The magnetization curve of a spin-½ Heisenberg strip with three sites, one triangle and two squares per cell

Each cell n ∈ ℤ has spins aₙ, bₙ and cₙ of length ½ (ħ = 1), and

H = H₀ − h Sᶻ_total, with H₀ = Σₙ [aₙ·bₙ + aₙ·cₙ + aₙ·aₙ₊₁ + bₙ·cₙ + bₙ·bₙ₊₁ + cₙ·aₙ₊₂].

Bound M, the ground state's Sᶻ per cell, for h ≥ 0.

Bounds on energies, M and h are rounded outwards (lower ones down, upper ones up). Widths come from the printed bounds.

Let e(h) be the ground-state energy per cell. At h = 2.8, the translates of

K = 0.75 a₂·b₂ + 0.25 a₃·b₃ + a₂·c₂ + a₂·a₃ + b₂·c₂ + b₂·b₃ + c₁·a₃ − 1.5 aᶻ₂ − 1.3 aᶻ₃ − 1.75 bᶻ₂ − 1.05 bᶻ₃ − 1.5 cᶻ₁ − 1.3 cᶻ₂

add up to H. The lowest sectors of K begin at −2.564 for total Sᶻ = 0 (20 states), −3.310 for 1 (15), −3.307 for 2 (6) and −2.7 for 3 (1). So e(2.8) ≥ −3.310.

Below, L ≤ e comes in the same way from clusters of up to ten spins, with the best added operator that cancels between translates. These are separate certificates, which are not printed, and L(2.8) = −3.102 improves on the bound from K. A matrix-product state with ⟨H₀⟩ ≤ ε and magnetization m (both rounded safely) gives e ≤ U = ε − hm, rounded up. Reversing all spins shows that M ≥ 0 for h > 0. A ground state at h is a trial state at h′, so (h′ − h)M ≤ U(h) − L(h′), and the best h′ on each side gives the last column. A cluster certificate proves M = 1.5 for h > 4.001.

h | ε | m | U | L | proved M
0 | −1.6397 | 0 | −1.6397 | −1.736 | within ±0.25
0.4 | −1.6159 | 0.1066 | −1.6585 | −1.752 | 0 to 0.41
0.8 | −1.5122 | 0.2786 | −1.735 | −1.834 | 0 to 0.56
1.2 | −1.2985 | 0.5 | −1.8985 | −1.982 | 0.18 to 0.68
1.6 | −1.169 | 0.5858 | −2.1062 | −2.179 | 0.34 to 0.80
2 | −0.9229 | 0.7228 | −2.3685 | −2.437 | 0.48 to 0.92
2.4 | −0.6271 | 0.8572 | −2.6843 | −2.745 | 0.63 to 1.05
2.8 | −0.2532 | 1.0008 | −3.0554 | −3.102 | 0.77 to 1.17
3.2 | 0.1599 | 1.1388 | −3.4842 | −3.52 | 0.95 to 1.27
3.6 | 0.5698 | 1.2594 | −3.964 | −4.005 | 1.11 to 1.35
4 | 1.50001 | 1.5 | −4.49999 | −4.50001 | 1.23 to 1.5
4.4 | 1.5 | 1.5 | −5.1 | −5.1 | 1.5

The trial magnetization rises at every step of this grid until it saturates.

At h = 2, the rows 1.2 and 2.8 give (−1.982 + 2.3685)/0.8 ≤ M ≤ (−2.3685 + 3.102)/0.8. That interval depends on the cluster (a run of sites in the order a₁, b₁, c₁, a₂, …) as follows.

best of up to three clusters of each length, by the sum of both L | L(1.2) | L(2.8) | M(2) | width, as a part of saturation | time
b₁…a₃ | −2.407 | −3.30001 | 0 to 1.17 | 78% | 0.2 s
a₁…a₃ | −2.243 | −3.155 | 0.15 to 0.99 | 56% | 0.3 s
a₁…b₃ | −2.099 | −3.143 | 0.33 to 0.97 | 43% | 0.5 s
c₁…b₄ | −2.021 | −3.13 | 0.43 to 0.96 | 35% | 2 s
first table (up to 10 spins) | −1.982 | −3.102 | 0.48 to 0.92 | 29% | 13 s

The rounded table can't prove an exactly flat plateau, but it limits how wide one can be. A state of magnetization M has ⟨H₀⟩ ≥ L + hM for every row of the first table. To be a ground state it must lie at or below every trial energy, which is possible only between the fields listed here for chosen values of M.

M | ⟨H₀⟩ ≥ | lowest h | highest h
0 | −1.736 | 0 | (−1.5122 + 1.736)/0.2786 ≤ 0.81
1/2 | −1.379 | (−1.379 + 1.6159)/(0.5 − 0.1066) ≥ 0.60 | (−0.9229 + 1.379)/(0.7228 − 0.5) ≤ 2.05
1 | −0.302 | (−0.302 + 0.6271)/(1 − 0.8572) ≥ 2.27 | (0.1599 + 0.302)/(1.1388 − 1) ≤ 3.33